Extended Bose–Hubbard model on the dimerized chain at filling 1/2

Each site of the infinite dimerized chain (odd and even bonds alternate) holds any number of bosons, n = b†b. A site has 1 odd bond and 1 even bond.
H = −Σ_odd K_ij − 2 Σ_even K_ij + 2 Σ_odd n_i n_j + 4 Σ_even n_i n_j + Σ u_i, with K_ij = b_i†b_j + h.c. and u = 3n(n − 1).
Bound e, the lowest energy per site at mean density ⟨n⟩ = 1/2.

Bounds and percentage ranges are rounded outwards (lower ends down, upper ends up). Gaps and other percentages come from the printed numbers.

Anderson's bound writes H as a sum of overlapping cluster Hamiltonians h, each at least its lowest level. Single bonds need no chemical potential here. Each h conserves N = Σ n, so small N can be diagonalized (levels at or near the minimum are rounded down, to certified floors). For the tail of large N, h is bounded by a sum of one-site floors, since ±K_ij ≤ n_i + n_j, and n_i n_j ≥ 0.
An odd bond has h = −K₁₂ + 2n₁n₂ + (1/3)(u₁ + u₂). On |1, 1⟩, |2, 0⟩ (symmetrized) it is [2, −2; −2, 2]. For N = 0…2 the lowest levels are 0, −1.0001, 0. For whole n the floor is n² − 2n ≥ n − 2 on each end, so h ≥ N − 4, which is at least −1 from N = 3 on.
An even bond has 2 times the h of an odd bond.
So e ≥ 1/2 × (−1.0001) + 1/2 × (−2.0002) ≥ −1.501.

For the star of bonds around a site, let h be 0.6u − 0.29n at the centre, plus 0.22u − 0.27n − 0.5K + n n_centre for its odd neighbour, plus 0.18u − 0.06n − K + 2n n_centre for its even neighbour. For N = 0…6 the lowest levels are 0, −1.321, −1.319, −0.57, 0.752, 2.735, 5.256. For whole n the floor is 1.8n² − 3.59n ≥ 2n − 3.98 on the centre, 0.66n² − 1.43n ≥ 2n − 4.35 on one tip and 0.54n² − 1.6n ≥ 2n − 5.94 on one tip, so h ≥ 2N − 14.27, which is at least −0.27 from N = 7 on. The stars add up to H with u replaced by u − 0.62n, so e ≥ 0.31 − 1.321 ≥ −1.011.

Trial states bound e from above. The best Gutzwiller product of one-site states that was found has probabilities P(0), P(1), … ≈ 0.537, 0.427, 0.035, 0.001, <0.001, … with |⟨b⟩| = 0.66. From its unrounded amplitudes, on-site energy 0.2253, neighbours' interaction 0.75 and hopping −1.3127 give e ≤ −0.337. Products of clusters of 2 sites, holding all the even bonds, give −0.760. Matrix-product states of bond dimension 2, 4, 8 and 12 give −0.836, −0.903, −0.905 and −0.905.

In the table, a cluster's bonds first have equal weights within a class, each with its share of its ends. Then each u, n, K_ij and n_i n_j gets its own weight. The chemical potential is optimized for every entry. Sectors up to the listed N are certified one by one, on symmetric states, which hold the lowest level by Perron–Frobenius. An asterisk means that the tail's floor is reached, so a higher N could do better. Gaps from the reweighted bounds to −0.905 are relative to T = 1.24, the size of the hopping energy in the matrix-product state.
clusters | sites | N ≤ | states in the largest sector | e ≥ (equal) | e ≥ (reweighted) | gap | seconds
bonds | 2, 2 | 24 | 13 | −1.501 | −1.501 | 48% | 0.2
stars | 3 | 6 | 28 | −1.024 | −1.010 | 8.5% | 0.2
4 consecutive sites | 4, 4 | 12 | 231 | −1.056 | −0.989* | 6.8% | 1
5 consecutive sites | 5 | 15 | 3876 | −0.971 | −0.935 | 2.4% | 3
6 consecutive sites | 6, 6 | 18 | 16852 | −0.981 | −0.930* | 2.0% | 15
7 consecutive sites | 7 | 15 | 54264 | −0.950 | −0.918* | 1.0% | 59
8 consecutive sites | 8, 8 | 14 | 58200 | −0.971* | −0.920* | 1.2% | 34

For the 7 consecutive sites, leaving the weights of n, of u or of the bonds unoptimized gives −0.925, −0.928 or −0.939. With all weights free, also making equivalent sites agree on every P(n) up to n = 4 is inconclusive, as that search ended with a weaker bound. Thus −0.918 ≤ e ≤ −0.905, and the Gutzwiller bound is too high by 45% to 47% of T.

With the hopping scaled by s, using reweighted 5 consecutive sites:
s | e ≥ | Gutzwiller e ≤ | its largest |⟨b⟩|
1/4 | −0.094 | 0.001 | 0
1/2 | −0.332 | 0.001 | 0
3/4 | −0.622 | −0.031 | 0.64
5/4 | −1.264 | −0.671 | 0.67
3/2 | −1.602 | −1.015 | 0.68
2 | −2.299 | −1.720 | 0.69
As e is concave in s, the true hopping energy at s = 1 is at least (−2.299 + 0.905)/1 = −1.394 and at most (−0.905 + 0.332)/0.5 = −1.146.